Particular solutions in a notched heptagon

The vertices are A(0, 0), B(2, 0), C(5, 1), D(2, 4), E(1, 4), F(2, 2) and G(0, 1), anticlockwise. Enclose the lowest eigenvalues of the continuum −∇² with hard walls.

Bounds are rounded outwards (lower ones down, upper ones up), and the relative error ε is rounded up.

In polar coordinates about a corner, with θ = 0 on the next side and continuous across the polygon, write [ν] = J_ν(1.74r) sin νθ. If ν is a multiple of 180°/angle, this vanishes on both adjacent sides. The sum u of the terms below solves −∇²u = 1.74²u exactly, and is fitted to be small on the walls. Every fit starts from an accurate finite-element estimate of the level.

corner | angle | terms | r, θ at (2.8, 1.4) | value there
A | 90° | −0.08[2] − 1.91[4] | 3.130, 26.6° | −0.7236
B | 161.57° | 0.26[1.114] − 1.56[2.228] − 0.32[3.342] | 1.612, 41.8° | −0.6437
C | 63.43° | 2.25[2.838] | 2.236, 34.7° | 0.9783
D | 135° | −0.53[4/3] + 0.53[8/3] + 0.68[4] | 2.720, 107.1° | 0.1065
E | 63.43° | 0.5[2.838] | 3.162, 8.1° | 0.0403
F | 270° | 1.38[2/3] + 0.46[4/3] − 1.06[2] − 0.13[8/3] + 0.78[10/3] | 1.000, 116.6° | 1.2019
G | 116.57° | 0.55[1.544] − 0.22[3.088] | 2.828, 98.1° | 0.0384

side | u at its midpoint, corner by corner | proved bound on its size along the side
AB | −0.119 + 0.041 + 0.099 − 0.268 + 0.241 = −0.006 | 0.033
BC | −0.340 + 0.311 − 0.060 + 0.227 − 0.123 = 0.015 | 0.027
CD | −0.0153 − 0.3293 + 0.1585 + 0.1918 − 0.0158 = −0.0101 | 0.017
DE | 0.092 + 0.007 − 0.140 − 0.046 + 0.107 = 0.020 | 0.021
EF | 0.7018 + 0.0321 − 0.3331 − 0.2792 − 0.1207 = 0.0009 | 0.014
FG | 0.1686 + 0.6843 − 0.4633 − 0.1797 − 0.2075 = 0.0024 | 0.019
GA | 0.3074 − 0.2543 − 0.0647 + 0.0197 + 0.0040 = 0.0121 | 0.013

On the disc of radius 1 about (2.8, 1.4), the angular mean of u is 0.998 J₀(1.74r), whose square integrates to 0.998²π×1²(J₀² + J₁²), with J₀ = 0.375 and J₁ = 0.580 at the rim. So ‖u‖ ≥ 1.22. Then ε = (wall maximum)√area/‖u‖ ≤ 0.033√10/1.22 ≤ 0.086, and Moler–Payne puts a level between 1.74²/(1 ± ε), in [2.78, 3.32]. It is λ₁, since finite elements prove λ₂ ≥ 5.20. Longer sums, with the wavenumber refitted, give:

terms | relative error ε | lower | upper | time
24 | 0.017 | 2.96 | 3.07 | 0.4 s
32 | 0.0029 | 3.005 | 3.023 | 0.6 s
40 | 0.00039 | 3.0129 | 3.0154 | 0.7 s
48 | 0.00017 | 3.0136 | 3.0147 | 0.8 s

With one corner left out and all 40 terms placed at the others, ε is 0.85 without F (ν = 2/3), 0.032 without B (ν = 1.114), 0.0034 without G (ν = 1.544), 0.0024 without D (ν = 4/3), 0.00042 without A (ν = 2), 0.00042 without E (ν = 2.838) and 0.00037 without C (ν = 2.838).

Higher levels are enclosed in the same way, and numbered by finite-element bounds on their neighbours.

level | the one before ≤ | the next ≥ | ε, 48 terms | enclosure
2 | 3.02 | 7.06 | 5.8×10⁻⁵ | 5.26108 to 5.26170
3 | 5.27 | 8.21 | 0.00021 | 7.1834 to 7.1865
4 | 7.19 | 10.2 | 0.00017 | 8.3493 to 8.3523